Landau levels with both Rashba and Dresselhaus coupling

An electron in the continuum plane has H = ½π² + (σ_xπ_y − σ_yπ_x) + ½(σ_xπ_x − σ_yπ_y), with π = p + 0.25(−y, x) for a field B = 0.5, Pauli matrices σ and ħ = m = e = 1. With n the Landau index, the parity (−1)ⁿσ_z is conserved. Enclose E, the third Landau level of parity +1.

Bounds, including intermediate ones, are rounded outwards (lower ones down, upper ones up). Relative gaps and percentages come from the printed numbers.

The state (n, σ_z) has energy ½(n + ½). The Rashba term joins (n, ↑) to (n + 1, ↓), with the squared element 2·0.5·1²(n + 1) = (n + 1). The Dresselhaus term joins (n, ↓) to (n + 1, ↑), with 0.25(n + 1). The sector is a chain with energies aᵢ and bonds bᵢ from i to i + 1:
i | n, spin | aᵢ | bᵢ²
0 | 0, ↑ | 0.25 | 1
1 | 1, ↓ | 0.75 | 0.5
2 | 2, ↑ | 1.25 | 3
3 | 3, ↓ | 1.75 | 1
4 | 4, ↑ | 2.25 | 5
5 | 5, ↓ | 2.75 | 1.5
6 | 6, ↑ | 3.25 | 7
7 | 7, ↓ | 3.75 | 2
8 | 8, ↑ | 4.25 | 9
9 | 9, ↓ | 4.75 | 2.5
10 | 10, ↑ | 5.25 | 11
11 | 11, ↓ | 5.75 | 3
12 | 12, ↑ | 6.25 | 13
13 | 13, ↓ | 6.75 | 3.5

Cutting the chain gives upper bounds. For lower bounds, Cauchy–Schwarz trades each bond b of the tail for shifts −w and −b²/w of its two sites. If the tail then stays above ε, there are at most as many levels below ε as negative pivots dᵢ = aᵢ − ε − bᵢ²/dᵢ₊₁.

Keep 6 sites, with w alternating between 1.3 and 2.5 from b₅ on. Site 6 becomes 3.25 − 2.5 − 1.5/1.3 ≥ −0.41, and site 7 becomes 3.75 − 1.3 − 7/2.5 ≥ −0.35. Every two sites these rise by 0.62 and 0.20. At ε = −0.41:
  d₅ = 3.16 − 1.3 ≈ 1.86
  d₄ = 2.66 − 5/1.86 ≈ −0.02817
  d₃ = 2.16 + 1/0.02817 ≈ 37.66
  d₂ = 1.66 − 3/37.66 ≈ 1.5803
  d₁ = 1.16 − 0.5/1.5803 ≈ 0.8436
  d₀ = 0.66 − 1/0.8436 ≈ −0.53
With two negative pivots, E ≥ −0.41. The plain cut at ε = 0.44 has
  d₅ = 2.31
  d₄ = 1.81 − 5/2.31 ≈ −0.3545
  d₃ = 1.31 + 1/0.3545 ≈ 4.131
  d₂ = 0.81 − 3/4.131 ≈ 0.0838
  d₁ = 0.31 − 0.5/0.0838 ≈ −5.66
  d₀ = −0.19 + 1/5.66 ≈ −0.013
With three negative pivots, E ≤ 0.44.

Keep 12 sites, with w alternating between 0.75 and 2.2 from b₁₁ on. Site 12 becomes 6.25 − 2.2 − 3/0.75 ≥ 0.0500, and site 13 becomes 6.75 − 0.75 − 13/2.2 ≥ 0.0909. Every two sites these rise by 0.33 and 0.091. At ε = −0.0314:
  d₁₁ = 5.7814 − 0.75 ≈ 5.0314
  d₁₀ = 5.2814 − 11/5.0314 ≈ 3.0951298
  d₉ = 4.7814 − 2.5/3.0951298 ≈ 3.9736794
  d₈ = 4.2814 − 9/3.9736794 ≈ 2.0164966
  d₇ = 3.7814 − 2/2.0164966 ≈ 2.7895808
  d₆ = 3.2814 − 7/2.7895808 ≈ 0.7720624
  d₅ = 2.7814 − 1.5/0.7720624 ≈ 0.838552
  d₄ = 2.2814 − 5/0.838552 ≈ −3.68126
  d₃ = 1.7814 + 1/3.68126 ≈ 2.053046
  d₂ = 1.2814 − 3/2.053046 ≈ −0.179843
  d₁ = 0.7814 + 0.5/0.179843 ≈ 3.5616
  d₀ = 0.2814 − 1/3.5616 ≈ 0.00063
With two negative pivots, E ≥ −0.0314. The plain cut at ε = −0.0284 has
  d₁₁ = 5.7784
  d₁₀ = 5.2784 − 11/5.7784 ≈ 3.3747589
  d₉ = 4.7784 − 2.5/3.3747589 ≈ 4.0376063
  d₈ = 4.2784 − 9/4.0376063 ≈ 2.049357
  d₇ = 3.7784 − 2/2.049357 ≈ 2.802484
  d₆ = 3.2784 − 7/2.802484 ≈ 0.780616
  d₅ = 2.7784 − 1.5/0.780616 ≈ 0.8568
  d₄ = 2.2784 − 5/0.8568 ≈ −3.557
  d₃ = 1.7784 + 1/3.557 ≈ 2.05954
  d₂ = 1.2784 − 3/2.05954 ≈ −0.17824
  d₁ = 0.7784 + 0.5/0.17824 ≈ 3.5836
  d₀ = 0.2784 − 1/3.5836 ≈ −0.00065
With three negative pivots, E ≤ −0.0284.

In exact arithmetic, with gaps relative to the cyclotron energy 0.5:
sites | first w | lower | upper | relative gap | seconds
3 | 2 | −0.8 | 2.0 | 5.6 | 0.03
4 | 1.1 | −0.8 | 1.6 | 4.8 | 0.03
5 | 2.5 | −0.6 | 1.5 | 4.2 | 0.03
6 | 1.3 | −0.41 | 0.44 | 1.7 | 0.03
8 | 1.1 | −0.07 | 0.10 | 0.34 | 0.03
10 | 0.84 | −0.033 | −0.006 | 0.054 | 0.04
12 | 0.75 | −0.0314 | −0.0284 | 0.0060 | 0.03
15 | 2.2 | −0.031180 | −0.031122 | 1.2e-4 | 0.04
18 | 0.63 | −0.03117575 | −0.03117557 | 3.6e-7 | 0.04
22 | 0.6 | −0.03117574013 | −0.03117574007 | 1.2e-10 | 0.04

The eigenstate's weights on sites 0 to 11 are about 0.1478, 0.0117, 0.1800, 0.1282, 0.0095, 0.0673, 0.1692, 0.1521, 0.0747, 0.0425, 0.0110 and 0.0047, with the rest further along (uncertified). The unrounded weights of all sites give ⟨σ_z⟩ ≈ 0.186. Second-order perturbation theory from site 2 gives 1.25 + 0.5/0.5 − 3/0.5 ≈ −3.750, which is below the best lower bound by 744% of 0.5.

The first three levels of each parity:
parity | level | lower | upper
+1 | 1 | −0.90081 | −0.90080
+1 | 2 | −0.47756 | −0.47755
+1 | 3 | −0.03118 | −0.03117
−1 | 1 | −0.88737 | −0.88736
−1 | 2 | −0.39023 | −0.39022
−1 | 3 | 0.12847 | 0.12848
The ground level has parity +1, and the first gap lies between 0.01343 and 0.01345.